Ground state of 5 particles with the Yukawa repulsion exp(−2r)/r on a sphere under gravity

5 identical classical particles lie on the sphere ρ² + z² = 1, each with the energy U = (1 + z) (ρ is the distance from the z axis). Each of the 10 pairs adds v = exp(−2r)/r, with r the straight-line distance. Enclose the lowest energy E₀ over all configurations.

Bounds, including the cost of any other n, are rounded outwards (lower ones down, upper ones up). Gaps come from the printed bounds.

The tangent in r² at r = 1.58 gives v ≥ 0.082703 − 0.022373r² (rounded outwards). All points lie in a ball of squared radius 1, so Σ_pairs r² ≤ 25, while U ≥ 0, and E₀ ≥ 0.26.

The best of 600 numerical descents (point group C4v), with its particles grouped by place on the meridian, and with distances and energies from the unrounded positions:
particles | ρ | z | azimuths φ (°) | nearest r | ΣU | Σv within
4 | 0.798 | −0.603 | 0 90 180 270 | 0.891 | 1.58753 | 0.42305
1 | 0 | −1 | – | 0.891 | 0 | 0
Pairs between rows add 0.75572. The total, verified and rounded up, gives E₀ ≤ 2.76630.

Let K(x, x′) = Σ_m K_m(s, s′) cos m(φ − φ′), s being the place on the meridian. If each K_m is a positive semidefinite form in a few functions of s, then Σ_ij K, with i = j included, is a sum of squares. Subtracting it and sharing the one-body terms among the pairs gives E₀ ≥ 10 min [v − 2K(x, x′) + W(x) + W(x′)] with W = [U − K(x, x)]/4. With functions adapted to the trial configuration above, a semidefinite program picks K at sampled positions, and the minimum is then bounded rigorously on small cells that cover all positions. Its dual, the relaxed optimum, is a pair distribution that no configuration need have. The table gives its (uncertified) particle count and mean z in zones cut midway between the rows above, omitting zones with under 0.01 and merging neighbours whose means nearly coincide. Gaps are relative to 5a|v′(a)| = 2.63, with a = 0.891 the median nearest distance.
functions for m = 0, 1, … | relaxed optimum | lower bound | gap | seconds
3 1 | 5 at −0.72 | 2.414 | 13% | 5.5
4 2 | 5 at −0.72 | 2.414 | 13% | 4.2
5 3 2 1 | 4.14 at −0.63, 0.86 at −0.97 | 2.7541 | 0.46% | 5.5
7 5 4 2 2 | 4 at −0.6, 1 at −1 | 2.76574 | 0.021% | 6.2

A harmonic costs nothing on a thin ring where its own sum vanishes. On the trial's largest row, the unrounded angles give Σ_ij cos m(φ − φ′) = 0, 0, 0, 16 for m = 1 to 4. Most of the best kernel's gap of 0.00056 is lost in passing from sampled positions to whole cells.

The number n of particles with z > cos(27π/32) ≈ −0.882 is 4 in the trial and 4 in the best kernel's relaxed optimum. Once n is fixed, pairs with two, one or no particles there can have separate minima. For n = 4 a new kernel gives 6 × 0.27457781 + 4 × 0.27963669 ≥ 2.76601. One more kernel is made for n = 0 to 3 together and one for n = 5 (16 s in all), and each n takes the best bound from any kernel, the earlier ones included:
n | E, at least
0 to 1 | 2.88439
2 | 2.85709
3 | 2.81057
4 | 2.76601
5 | 2.76888
Every ground state thus has n = 4, and any other n costs at least 0.0025 more. In all, 2.76601 ≤ E₀ ≤ 2.76630, a gap of 0.011% against the tangent's 95%.